The monomer–dimer gas on a two-dimensional net with coordination 4 and 5

The infinite net has sites A to E in each cell (r₁,r₂). The bonds are A–B, A–C, A–D(1,−1), A–E(1,−1), B–C, B–D, B–E, B–E(0,−1), C–D(1,0), C–E, D–E and their translates, where a bare letter means cell 0. Dimers cover bonds, no two sharing a site, with activity z = 1. Bound the pressure p = lim (ln Z)/N per site.

Bounds are rounded outwards (lower ones down, upper ones up). Gaps and percentages come from the printed numbers.

By Heilmann–Lieb the matching polynomial's roots are real, with squares x ≤ 4(5 − 1) = 16. So p is the mean of g(x) = ½ ln(1 + x), whose derivatives alternate in sign. By Godsil, ⟨xᵏ⟩ counts closed walks of length 2k on the tree of self-avoiding paths.

From A, the paths of 1, 2, … steps number 4, 14, 46, 142, 420, and the closed walks of 2, 4, … steps 4, 4² + 2×4 + 2×3 = 30, 4³ + 2×4×14 + 2×4² + 2×3² + 46 = 272, then 2702 and 28280.
From B or E, the paths of 1, 2, … steps number 5, 17, 50, 152, 474, and the closed walks of 2, 4, … steps 5, 5² + 3×3 + 2×4 = 42, 5³ + 2×5×17 + 3×3² + 2×4² + 50 = 404, then 4142 and 44120.
From C or D, the paths of 1, 2, … steps number 4, 14, 46, 142, 429, and the closed walks of 2, 4, … steps 4, 4² + 2×3 + 2×4 = 30, 4³ + 2×4×14 + 2×3² + 2×4² + 46 = 272, then 2698 and 28176.
With four rings of 3 bonds per cell, the mean first departs from that on the tree of all non-reversing paths at k = 3: 1648/5 − 6×4/5 = 1624/5.

For k = 0, 1, …, the moments mₖ = ⟨xᵏ⟩ begin 1, 22/5, 174/5, 1624/5, 16382/5, 172872/5, 375792, 20855136/5. The means of (16 − x)xᵏ begin 58/5, 178/5, 232, 9602/5, 17848, 886992/5.

A Gauss, Radau or Lobatto rule replaces the spectrum by a few weighted nodes with the same moments up to order K, fixing none, one or both ends of x's range as nodes. The others are the roots of a polynomial that is orthogonal under the weight which vanishes at those ends. The rule integrates a Hermite interpolant of g, whose remainder has one sign, so rules with a node at 0 give lower bounds and the others upper bounds.
K = 1: Lobatto gives (29/40) g(0) + (11/40) g(16), so p ≥ 0.389.
   Gauss gives g(22/5), so p ≤ 0.844.
K = 2: Radau gives (193/435) g(0) + (242/435) g(87/11), so p ≥ 0.608.
   Radau gives 0.8971 g(89/29) + (193/1875) g(16) ≈ 0.6295 + 0.1458, so p ≤ 0.776.
K = 3: Lobatto gives 0.3836 g(0) + 0.5760 g(580/89) + 0.04037 g(16) ≈ 0 + 0.581 + 0.057, so p ≥ 0.638.
   Gauss, from the roots of 193x² − 2146x + 2726, gives 0.6415 g(1.463) + 0.3585 g(9.656) ≈ 0.2891 + 0.4241, so p ≤ 0.714.
K = 4: Radau, from the roots of 1363x² − 19457x + 53273, gives 0.2833 g(0) + 0.46216 g(3.6938) + 0.254492 g(10.5814) ≈ 0 + 0.35731 + 0.31168, so p ≥ 0.668.
   Radau, from the roots of 8899x² − 87609x + 90889, gives 0.5851 g(1.179) + 0.3993 g(8.666) + 0.01561 g(16) ≈ 0.228 + 0.453 + 0.022, so p ≤ 0.703.
K = 5: Lobatto, from the roots of 90889x² − 1186600x + 2829999, gives 0.25776 g(0) + 0.44219 g(3.140) + 0.294085 g(9.91515) + 0.0059676 g(16) ≈ 0 + 0.3141 + 0.3515 + 0.0085, so p ≥ 0.674.
   Gauss, from the roots of 75473x³ − 1317774x² + 5622777x − 3395314, gives 0.4634 g(0.7205) + 0.3454 g(5.610) + 0.1912 g(11.13) ≈ 0.126 + 0.326 + 0.239, so p ≤ 0.691.
K = 6: Radau, from the roots of 1697657x³ − 35085131x² + 204185728x − 289140041, gives 0.2085 g(0) + 0.3731 g(2.092) + 0.26972 g(7.0879) + 0.14867 g(11.487) ≈ 0 + 0.21058 + 0.28191 + 0.18767, so p ≥ 0.6801.
   Radau, from the roots of 29178191x³ − 473915413x² + 1823888064x − 949641143, gives 0.43066 g(0.6153) + 0.34168 g(4.958) + 0.22538 g(10.67) + 0.0022815 g(16) ≈ 0.1033 + 0.3049 + 0.2769 + 0.0032, so p ≤ 0.6883.

Gaps are relative to the last row's midpoint, p ≈ 0.684, and some odd K are skipped.
K | p ≥ | p ≤ | gap/p
6 | 0.6801 | 0.6883 | 1.2%
7 | 0.6812 | 0.6854 | 0.61%
8 | 0.6827 | 0.6849 | 0.32%
10 | 0.68338 | 0.68395 | 0.083%
12 | 0.68355 | 0.68372 | 0.025%
14 | 0.683605 | 0.683651 | 0.0067%
These rules and 14 exact moments took 1 s. The Mayer series begins 11/5 − 87/10 + 812/15 − 8191/20 ≈ −361.9, with growing terms. Over a range of z, K = 8 gives:
z | p ≥ | p ≤
1/4 | 0.316673 | 0.316693
1/2 | 0.48014 | 0.48043
1 | 0.6827 | 0.6849
2 | 0.9173 | 0.9263
4 | 1.174 | 1.201
10 | 1.536 | 1.603

The covered share of the sites is ρ = ⟨zx/(1 + zx)⟩. Its derivatives in x alternate too, and the rules without the top node are Padé approximants. These are the first few.
ρ ≤ 22z/(5 + 22z) ≤ 0.8149
ρ ≥ 242z/(55 + 435z) ≥ 0.4938
ρ ≤ (4246z + 13630z²)/(965 + 10730z + 13630z²) ≤ 0.7059
ρ ≥ (29986z + 190892z²)/(6815 + 97285z + 266365z²) ≥ 0.5962
ρ ≤ (1660406z + 15858726z² + 16976570z³)/(377365 + 6588870z + 28113885z² + 16976570z³) ≤ 0.6627
K = 14 gives 0.63928 ≤ ρ ≤ 0.63965. The Bethe approximation, which ignores rings, gives p ≈ 0.6869, and that lies 0.48% of p above the upper bound.